When do the charges 5 and −6 bind the state (0,1,0)?

An electron in ℝ³ has H = −½Δ − 5/r_A + 6/r_B in atomic units, with A and B fixed R apart. In ξ = (r_A+r_B)/R and η = (r_B−r_A)/R, that state has axial angular momentum m = 0, no node in ξ and one node in η. We enclose the critical distance R* beyond which its energy E is negative.

Bounds are rounded outwards (lower ones down, upper ones up). Gaps and percentages come from the printed bounds, and the last table's shares are rounded down.

Far apart it is A's n = 2 parabolic state with n₁ = 0 and n₂ = 1, and E ≈ −25/8 + 6/R + 18/(5R²), whose first two terms cancel at R = 1.92. By scaling, a level once bound stays so as R grows. At zero energy, 2r_Ar_B·H splits into X = −∂(ξ²−1)∂ + Rξ and Y = −∂(1−η²)∂ − 11Rη. The state is bound exactly when X's lowest eigenvalue α and Y's second β have α + β < 0.
Put κ² = 2R and x = κ(ξ−1). Expand in Laguerre functions, f = e^(−x/2) Σ cₖLₖ(x). X is the diagonal κ(2k+1) + κ²/2 + ¼, plus D†D with D = x d/dx + ½. D†D is a sum of squares, Σ ¼[k·cₖ₋₁ − (k+1)cₖ₊₁]². On series Σ (2l+1)uₗPₗ(η) of Legendre polynomials, Y has the form Σ [(2l+1)(l²+l−11R)uₗ² + 11R(l+1)(uₗ−uₗ₊₁)²]. Dropping squares lowers every eigenvalue, setting coefficients to zero raises it, and the negative pivots of Gaussian elimination count a form's negative eigenvalues. Forms are shown rounded, but their pivots come from the exact ones.

Take κ = 2.05, so R = 2.10125, and drop the squares that reach k ≥ 3 or l ≥ 7. X − 4.5 leaves a tail ≥ 12.2 and
−0.09875c₀² + 4.001c₁² + 8.101c₂² + 0.25c₁² + 0.25(c₀ − 2c₂)²,
with the pivots 0.151 (c₀), 4.25 (c₁), 7.45 (c₂), so α ≥ 4.5. Y + 4.5 leaves a tail ≥ 37.3 and this matrix:
l | diagonal | to l+1 | pivot
0 | 4.5 | −23.11 | 4.50
1 | 19.5 | −46.23 | −99.2
2 | 52.5 | −69.34 | 74.0
3 | 115.5 | −92.46 | 50.6
4 | 220.5 | −115.6 | 51.4
5 | 379.5 | −138.7 | 120
6 | 442.7 | – | 282
With one negative pivot, β ≥ −4.5, so R* ≥ 2.10125.

Take κ = 2.1, so R = 2.205, and zero the coefficients with k ≥ 3 or l ≥ 7. X − 4.9 leaves the form
−0.345c₀² + 3.855c₁² + 8.055c₂² + 0.25c₁² + 0.25(c₀ − 2c₂)² + 0.25(2c₁)² + 0.25(3c₂)²,
with the pivots −0.0950 (c₀), 5.11 (c₁), 13.9 (c₂), so α < 4.9. Y + 4.9 leaves this matrix:
l | diagonal | to l+1 | pivot
0 | 4.9 | −24.26 | 4.90
1 | 20.7 | −48.51 | −99.4
2 | 54.5 | −72.77 | 78.2
3 | 118.3 | −97.02 | 50.6
4 | 224.1 | −121.3 | 38.0
5 | 383.9 | −145.5 | −3.22
6 | 609.7 | – | 7196
With 2 negative pivots, β < −4.9, so R* < 2.205.

With R tuned, longer cuts close in on R*:
Laguerre terms | Legendre terms | R* ≥ | R* < | gap/R* | time
2 | 3 | 1.39 | none | – | 8 ms
2 | 5 | 1.85 | 2.30 | 21% | 9 ms
2 | 7 | 2.115 | 2.173 | 2.7% | 9 ms
3 | 7 | 2.1623 | 2.1681 | 0.27% | 10 ms
4 | 9 | 2.1662 | 2.1674 | 0.055% | 10 ms
6 | 9 | 2.167192 | 2.167243 | 0.0024% | 20 ms
9 | 9 | 2.1672302 | 2.1672347 | 0.00021% | 20 ms
9 | 11 | 2.16723402 | 2.16723425 | 1.1×10⁻⁵% | 20 ms
The estimate 1.92 was 11% too small.

Past 2.17, separation at E < 0 encloses the energy:
R | E | share of −25/8, at least | large-R series
2.4 | [−0.239, −0.238] | 7.6% | 0
2.8 | [−0.628, −0.627] | 20% | −0.523
3.5 | [−1.15, −1.14] | 36% | −1.12
4.3 | [−1.55, −1.54] | 49% | −1.53
6.5 | [−2.12, −2.11] | 67% | −2.12
11 | [−2.55, −2.54] | 81% | −2.55